Ground-state phase diagram of the lattice gas on the chain

The infinite chain has a site at every integer x, and R is the distance between two sites. Each site has an occupation n = 0 or 1, and H = Σ V nᵢnⱼ + Σ W nᵢnⱼnₖ − Σ μ nᵢ, counting each pair once, with couplings labelled by symmetry class. W acts on every image of the straight row −3, 0, 1 (2 per site).

class | R² | example | pairs per site
1 | 1 | 0 to 1 | 1
3 | 9 | 0 to 3 | 1

Bound the ground-state energy per site, E₀, for all real V₁, V₃, W and μ.

With spatial averages θ = ⟨n⟩, P = ⟨nᵢnⱼ⟩ and T = ⟨nᵢnⱼnₖ⟩, the energy per site is E = −μθ + V₁P₁ + V₃P₃ + 2WT. An inequality that holds in every state of a small cluster can be averaged over all the cluster's symmetry images. That makes it a linear constraint on these moments in any configuration, periodic or not. Below, a, b, c, … are the values on a cluster's sites, in order, and brackets give the classes of their pairs.

On the pair a at 0, b at 3 [in class 3], L₁ = ⟨(1−a)(1−b)⟩ = 1 − 2θ + P₃ ≥ 0.
On the pair 0, 1 [in class 1], L₂ = ⟨(1−a)(1−b)⟩ = 1 − 2θ + P₁ ≥ 0.
On the straight row a at −3, b at 0, c at 1 [ab in class 3; abc in T], L₃ = ⟨ab(1−c)⟩ = P₃ − T ≥ 0.
On the straight row −3, 0, 1 [bc in class 1; abc in T], L₄ = ⟨bc(1−a)⟩ = P₁ − T ≥ 0.
On the straight row −3, 0, 1 [bc in class 1; ab in 3; abc in T], L₅ = ⟨b(1−a)(1−c)⟩ = θ − P₁ − P₃ + T ≥ 0.
On the straight row a at 2, b at 1, c at 0, d at −1 [ab, bc, cd in 1; da in 3], one of a = b, b = c, c = d, d ≠ a must fail. Their failure rates obey 3(2θ − 2P₁) + (1 − 2θ + 2P₃) ≥ 1, or L₆ = 2θ − 3P₁ + P₃ ≥ 0.
On the straight row a at 2, b at −1, c at 0, d at 1 [bc, cd, da in 1; ab in 3], one of a = b, b ≠ c, c ≠ d, d ≠ a must fail. Their failure rates obey (2θ − 2P₃) + 3(1 − 2θ + 2P₁) ≥ 1, or L₇ = 1 − 2θ + 3P₁ − P₃ ≥ 0.
On the straight row a at −2, b at −1, c at 0, d at 1, e at 2, f at 3, g at 4, add these lines, whose means follow the arrows:
  −(a + g) − 2d − 4(b + c + e + f) → −20θ
  bc + ef → 2P₁
  ad + be + cf + dg → 4P₃
  2ce − (ac + eg) → 0, in a further class 2, with R² = 4
  3(bcf + bef) + 2(abe + cfg) + ade + cdg → 12T
Over 2⁷ states the least sum is −10, so L₈ = 5 − 10θ + P₁ + 2P₃ + 6T ≥ 0.

These, with the obvious T ≥ 0, enclose a polytope with 9 vertices. As E is linear, its least value at a vertex bounds E₀ from below.

vertex | k with Lₖ = 0 | θ | P₁ | P₃ | T | E
I | 1, 2, 3, 4, 5, 6 | 1 | 1 | 1 | 1 | V₁ + V₃ + 2W − μ
II | 3, 4, 5, 6 | 0 | 0 | 0 | 0 | 0
III | 1, 2, 3, 4, 7, 8 | 1/2 | 0 | 0 | 0 | −μ/2
IV | 2, 4, 5, 7 | 2/3 | 1/3 | 2/3 | 1/3 | (V₁ + 2V₃ + 2W − 2μ)/3
V | 4, 5, 7 | 1/3 | 0 | 1/3 | 0 | (V₃ − μ)/3
VI | 2, 5, 7, 8 | 3/5 | 1/5 | 2/5 | 0 | (V₁ + 2V₃ − 3μ)/5
VII | 1, 3, 6 | 1/2 | 1/3 | 0 | 0 | (2V₁ − 3μ)/6
VIII | 1, 2, 5, 8 | 5/7 | 3/7 | 3/7 | 1/7 | (3V₁ + 3V₃ + 2W − 5μ)/7
IX | 1, 5, 6, 8 | 4/7 | 3/7 | 1/7 | 0 | (3V₁ + V₃ − 4μ)/7

Periodic structures realize these:
I: the full lattice.
II: the empty lattice.
III: particles only where x ≡ 0 mod 2 (2-site cell).
IV: vacancies only where x ≡ 0 mod 3 (3-site cell).
V: particles only where x ≡ 0 mod 3 (3-site cell).
VI: vacancies only where x ≡ 0, 2 mod 5 (5-site cell).
VII: particles only where x ≡ 0, 1, 2 mod 6 (6-site cell).
VIII: vacancies only where x ≡ 0, 2 mod 7 (7-site cell).
IX: vacancies only where x ≡ 0, 1, 2 mod 7 (7-site cell).

As all 9 are realized, the bound is always exact. A realized vertex is a ground state wherever no adjacent vertex (in brackets) is lower, for example:
VII: 4V₁ + 6V₃ + 12W ≥ 3μ (I), 3μ ≥ 2V₁ (II), V₁ ≤ 0 (III), 4V₁ + 6V₃ ≥ 3μ (IX).
VIII: 2V₁ + 2V₃ + 6W ≥ μ (I), 3μ ≥ 6V₁ + 6V₃ + 4W (III), 4μ ≥ 8V₁ + V₃ + 10W (VI), μ ≥ 2V₃ + 2W (IX).
IX: 4V₁ + 6V₃ + 14W ≥ 3μ (I), 4μ ≥ 3V₁ + V₃ (II), μ ≥ 6V₁ + 2V₃ (III), 9V₃ ≥ 8V₁ + μ (VI), 3μ ≥ 4V₁ + 6V₃ (VII), 2V₃ + 2W ≥ μ (VIII).

The last table starts from the box in which each moment has its own range, and admits the Lₖ by cluster size. It counts the region's vertices and those that a structure realizes. The searches whose results were kept took 0.07 s, with candidate clusters and inequalities already listed.

inequalities | vertices | realized | relative volume
none | 16 | 2 | 162
up to 2 sites | 16 | 3 | 108
up to 3 sites | 6 | 3 | 1.13
up to 4 sites | 9 | 8 | 1.01
up to 7 sites | 9 | 9 | 1.00